Random springs in a harmonic zincblende lattice: the zero-point energy

Atoms of mass 1 (A) and 2 (B) on the infinite zincblende lattice (the diamond net, with A and B sites alternating) have one displacement x each. An A site (1/2 of all) has 4 neighbours, and a B site has 4 neighbours. A bond costs ½K(x_i − x_j)², with K = 1. Independently, with probability 1/2, each bond has its stiffness multiplied by 1/9.
Bound the quantum ground-state energy per atom, e, with ħ = 1.

Bounds and ranges, including those in percent, are rounded outwards (lower ends down, upper ends up). Gaps and other percentages come from the printed bounds.

Let ξ = 1 or 1/9 be the factor on a bond's stiffness, so that ξ_k = ⟨ξᵏ⟩ = 5/9, 41/81, 365/729, 3281/6561. With D the force-constant matrix in mass-weighted coordinates, e = ½ tr √D per atom. This is 0.82191 to 0.82196 if every ξ = 1, and 0.27397 to 0.27399 if every ξ = 1/9. It is jointly concave in the ξ's and, as a trace norm, jointly convex in their square roots. By Jensen's inequality, the uniform crystal with ξ = 5/9 gives e ≤ 0.6127, and that with ξ = 4/9 = ⟨√ξ⟩² gives e ≥ 0.5479. The latter is also the energy of two pure domains, up to rounding.

At most μ₀ = 1 mode per atom can have ω > 0. The moments μ_k = tr Dᵏ per atom are sums over closed walks on the springs. Staying on one has the weight K(1/m_i + 1/m_j), and stepping to another at the same atom ±K/m. Using one bond j times brings a factor ξ_j:
μ₁ = 3ξ₁ = 5/3
μ₂ = (9/2)ξ₂ + (15/2)ξ₁² = 124/27
μ₃ = (27/4)ξ₃ + (135/4)ξ₁ξ₂ + (27/2)ξ₁³ = 410/27
μ₄ = (81/8)ξ₄ + (135/2)ξ₁ξ₃ + (321/8)ξ₂² + (249/2)ξ₁²ξ₂ + (51/4)ξ₁⁴ = 119813/2187

Now 2e sums ω over the modes, and μ_k sums ω²ᵏ. By Hölder's inequality, e ≤ ½√(μ₀μ₁) ≤ 0.6455 and e ≥ ½√(μ₁³/μ₂) ≥ 0.5020. Polynomials that are nonnegative for ω ≥ 0 and have no odd power beyond ω, summed over the modes, do better:
(ω − 1)²(ω − 2)²(ω² + 6ω + 11) = ω⁶ − 12ω⁴ + 75ω² − 108ω + 44 ≥ 0, so 216e ≤ 44μ₀ + 75μ₁ − 12μ₂ + μ₃, or e ≤ 0.5976.
ω(ω − 1)²(ω − 2)²(11ω³ + 66ω² + 139ω + 108) = 11ω⁸ − 114ω⁶ + 411ω⁴ − 740ω² + 432ω ≥ 0, so 864e ≥ 740μ₁ − 411μ₂ + 114μ₃ − 11μ₄, or e ≥ 0.5489.

Such polynomials with n double roots need the moments up to μ_2n, and the best roots are Gauss nodes. The moments are exact, from an expansion in the fluctuations of ξ with the listed number of terms.
n | μ_2n/μ_(2n−1) | terms | e ≥ | e ≤ | gap/upper bound | seconds from n − 1 to n
2 | 3.61 | 230 | 0.553 | 0.595 | 7.1% | 0.004
3 | 3.97 | 1846 | 0.5716 | 0.5878 | 2.8% | 0.009
4 | 4.20 | 14180 | 0.5781 | 0.5858 | 1.3% | 0.06
5 | 4.36 | 107372 | 0.5811 | 0.5851 | 0.68% | 0.5
6 | 4.47 | 804608 | 0.58255 | 0.58475 | 0.38% | 5
In all, 0.58255 ≤ e ≤ 0.58475.

The random mixture lies 6.3% to 6.8% above two pure domains. At other probabilities, with n = 5:
probability | μ₁ | μ₂ | e ≥ | e ≤ | excess over domains
0.1 | 41/15 | 1388/135 | 0.77837 | 0.77969 | 1.4% to 1.7%
0.25 | 7/3 | 214/27 | 0.70971 | 0.71172 | 3.6% to 4.0%
0.75 | 1 | 2 | 0.4330 | 0.4394 | 5.3% to 7.0%
0.9 | 0.6 | 0.8 | 0.3371 | 0.3426 | 2.5% to 4.3%